The magnetization curve of the spin-½ Heisenberg four-leg ladder

Each cell n ∈ ℤ has spins aₙ, bₙ, cₙ and dₙ of length ½ (ħ = 1), and

H = H₀ − h Sᶻ_total, with H₀ = Σₙ [aₙ·aₙ₊₁ + bₙ·bₙ₊₁ + cₙ·cₙ₊₁ + dₙ·dₙ₊₁ + aₙ·bₙ + bₙ·cₙ + cₙ·dₙ].

Bound M, the ground state's Sᶻ per cell, for h ≥ 0.

Bounds on energies, M and h are rounded outwards (lower ones down, upper ones up). Widths come from the printed bounds.

Let e(h) be the ground-state energy per cell. At h = 2.4, the translates of

K = a₁·a₂ + b₁·b₂ + c₁·c₂ + d₁·d₂ + 0.5 a₁·b₁ + 0.5 a₂·b₂ + 0.5 b₁·c₁ + 0.5 b₂·c₂ + 0.5 c₁·d₁ + 0.5 c₂·d₂ − 1.2 aᶻ₁ − 1.2 aᶻ₂ − 1.2 bᶻ₁ − 1.2 bᶻ₂ − 1.2 cᶻ₁ − 1.2 cᶻ₂ − 1.2 dᶻ₁ − 1.2 dᶻ₂

add up to H. The lowest sectors of K begin at −3.334 for total Sᶻ = 0 (70 states), −3.781 for 1 (56), −3.9481 for 2 (28) and −3.704 for 3 (8). So e(2.4) ≥ −3.949.

Below, L ≤ e comes in the same way from clusters of up to eleven spins, with optimized weights. These are separate certificates, which are not printed, and L(2.4) = −3.785 improves on the bound from K. A matrix-product state with ⟨H₀⟩ ≤ ε and magnetization m (both rounded safely) gives e ≤ U = ε − hm, rounded up. Reversing all spins shows that M ≥ 0 for h > 0. A ground state at h is a trial state at h′, so (h′ − h)M ≤ U(h) − L(h′), and the best h′ on each side gives the last column. A cluster certificate proves M = 2 for h > 3.708.

h | ε | m | U | L | proved M
0 | −2.4607 | 0 | −2.4607 | −2.767 | within ±0.44
0.3 | −2.4478 | 0.0787 | −2.4714 | −2.78 | 0 to 0.55
0.6 | −2.3938 | 0.1974 | −2.5122 | −2.824 | 0 to 0.66
0.9 | −2.2922 | 0.3325 | −2.5914 | −2.884 | 0 to 0.77
1.2 | −2.1396 | 0.4776 | −2.7127 | −2.988 | 0 to 0.90
1.5 | −1.9341 | 0.6297 | −2.8786 | −3.138 | 0.08 to 1.01
1.8 | −1.6701 | 0.7896 | −3.0913 | −3.295 | 0.23 to 1.16
2.1 | −1.3389 | 0.9593 | −3.3534 | −3.514 | 0.40 to 1.31
2.4 | −0.9373 | 1.1377 | −3.6677 | −3.785 | 0.62 to 1.43
2.7 | −0.4692 | 1.3212 | −4.0364 | −4.137 | 0.87 to 1.59
3 | 0.0397 | 1.4999 | −4.46 | −4.525 | 1.12 to 1.72
3.3 | 0.5644 | 1.6666 | −4.9353 | −4.99 | 1.36 to 1.84
3.6 | 1.1825 | 1.8453 | −5.4605 | −5.487 | 1.56 to 1.97
3.9 | 1.75 | 2 | −6.05 | −6.05 | 2

The trial magnetization rises at every step of this grid until it saturates.

At h = 1.8, the rows 0.9 and 2.4 give (−2.884 + 3.0913)/0.9 ≤ M ≤ (−3.0913 + 3.785)/0.6. That interval depends on the cluster (a run of sites in the order a₁, b₁, c₁, d₁, a₂, …) as follows.

best of up to three clusters of each length, by the sum of both L | L(0.9) | L(2.4) | M(1.8) | width, as a part of saturation | time
a₁…d₂ | −3.335 | −3.949 | 0 to 1.43 | 72% | 0.1 s
b₁…b₃ | −3.192 | −3.879 | 0 to 1.32 | 66% | 0.4 s
b₁…c₃ | −3.045 | −3.81 | 0.05 to 1.20 | 58% | 0.8 s
first table (up to 11 spins) | −2.884 | −3.785 | 0.23 to 1.16 | 47% | 2 s

The rounded table can't prove an exactly flat plateau, but it limits how wide one can be. A state of magnetization M has ⟨H₀⟩ ≥ L + hM for every row of the first table. To be a ground state it must lie at or below every trial energy, which is possible only between the fields listed here for chosen values of M.

M | ⟨H₀⟩ ≥ | lowest h | highest h
0 | −2.767 | 0 | (−2.1396 + 2.767)/0.4776 ≤ 1.32
1 | −1.385 | (−1.385 + 1.9341)/(1 − 0.6297) ≥ 1.48 | (0.0397 + 1.385)/(1.4999 − 1) ≤ 2.85